Casimir bounds for Ni₉Mn as a three-armed dendrimer

Site 1 is Mn²⁺ (s = 5/2); sites 2…10 are Ni²⁺ (s = 1). H = Σ J Sᵢ·Sⱼ over 9 bonds (model values, cm⁻¹):
J = 12 on 1–2, 1–3, 1–4
J = 10 on 2–5, 2–6, 3–7, 3–8, 4–9, 4–10
Bound E₀, the lowest of its 118,098 energies, by splitting H into solvable pieces.

Bounds, including those in the coupled state's steps, are rounded outwards (lower ones down, upper ones up). Gaps, the slack and its shares come from the printed numbers.

If H is a sum of pieces, E₀ is at least the sum of their lowest eigenvalues. S(A) sums the spins on the sites A, so S(A)² = Σ s(s+1) + 2Σ Sᵢ·Sⱼ. Two such spins of sizes a and b, coupled to c (written a ⊗ b → c), have S(A)·S(B) = [c(c+1) − a(a+1) − b(b+1)]/2. Images are under the 48 symmetries generated by (9 10), (7 8), (3 4)(7 9)(8 10), (5 6) and (2 3)(5 7)(6 8).

Minimizing each bond, E₀ ≥ −3×12×1×(5/2 + 1) − 6×10×1×(1 + 1) = −246. That would need S₂·S(1,5,6) = −3.5 − 2×2 = −7.5, below its minimum −5.5.

A star is a site with some of its neighbours. A linear program shares the couplings among stars:
  2 S₁·S(2,3,4) ≥ −2×(5/2)×(3 + 1) = −20
  10 S₂·S(1,5,6) ≥ −10×1×(9/2 + 1) = −55; likewise S₃·S(1,7,8) and S₄·S(1,9,10)
Pairs in several pieces get their full J: 10 + 2 = 12 on 1–2 (and pairs equivalent by symmetry). So E₀ ≥ −20 − 3×55 = −185.

Any state's mean energy bounds E₀ from above. A collinear state with 2, 3, 4 down satisfies every bond and gives −3×30 − 6×10 = −150. In a coupled state Sᵢ acts as gᵢS(A) (projection theorem), with g = 1 at first. Joining A to B adds the energy K times the product S(A)·S(B), where K = Σ J gᵢgⱼ over the bonds between them:
  Align S(1,7,8) to 9/2: g = 2/9 for s = 1 and 5/9 for s = 5/2.
  Align S(5,6) to 2: g = 1/2.
  Align S(9,10) to 2: g = 1/2.
  S(1,7,8) with S₃, 9/2 ⊗ 1 → 7/2: product (15.75 − 24.75 − 2)/2 = −5.5, K = 12×(5/9) + 2×10×(2/9) = 100/9, energy −550/9; g scales by (24.75 − 5.5)/15.75 = 11/9 and −2/9.
  S(1,3,7,8) with S(9,10), 7/2 ⊗ 2 → 11/2: product (35.75 − 15.75 − 6)/2 = 7, K = 0, energy 0; g scales by (15.75 + 7)/35.75 = 7/11 and 4/11.
  S(1,3,7,8,9,10) with S₄, 11/2 ⊗ 1 → 9/2: product (24.75 − 35.75 − 2)/2 = −6.5, K = 12×(35/81) + 2×10×(2/11) = 2620/297, energy < −57.34; g scales by (35.75 − 6.5)/24.75 = 13/11 and −2/11.
  S(1,3,4,7,8,9,10) with S(5,6), 9/2 ⊗ 2 → 13/2: product (48.75 − 24.75 − 6)/2 = 9, K = 0, energy 0; g scales by (24.75 + 9)/48.75 = 9/13 and 4/13.
  S(1,3…10) with S₂, 13/2 ⊗ 1 → 11/2: product (35.75 − 48.75 − 2)/2 = −7.5, K = 12×(35/99) + 2×10×(2/13) = 3140/429, energy −7850/143.
So E₀ ≤ −550/9 − 57.34 − 7850/143 < −173.34, with S = 11/2.

method | certified E₀ | relative gap to −179.82
9 bonds | ≥ −246.00 | 37%
+ 16 stars | ≥ −185.00 | 2.9%
+ mixtures of S(A)², S(B)², S(A)·S(B) (0.1 s) | ≥ −185.00 | 2.9%
SDP, ⟨O†O⟩ ≥ 0 for O linear in the spins (7 moments, <0.1 s) | ≥ −270.60 | 50%
SDP, O quadratic (86 moments, <0.1 s) | ≥ −180.32 | 0.28%
collinear | ≤ −150.00 | 17%
coupled | ≤ −173.34 | 3.6%
matrix-product state (18 multiplets kept, S = 11/2, 0.6 s) | ≤ −179.82 | 0

Uncertified ⟨Sᵢ·Sⱼ⟩, averaged over images, in the matrix-product state (coupled state in brackets): −2.97 (−2.84) on 1–2, −1.22 (−1.19) on 2–5. The last split's slack, −179.82 + 185 = 5.18, divides among its pieces by how far their means in that state (from unrounded correlations) exceed their minima:
piece | mean | minimum | share with images
10 S₂·S(1,5,6) | −54.01 | −55 | 57%
2 S₁·S(2,3,4) | −17.8 | −20 | 42%
Rounding makes the shares total 99%.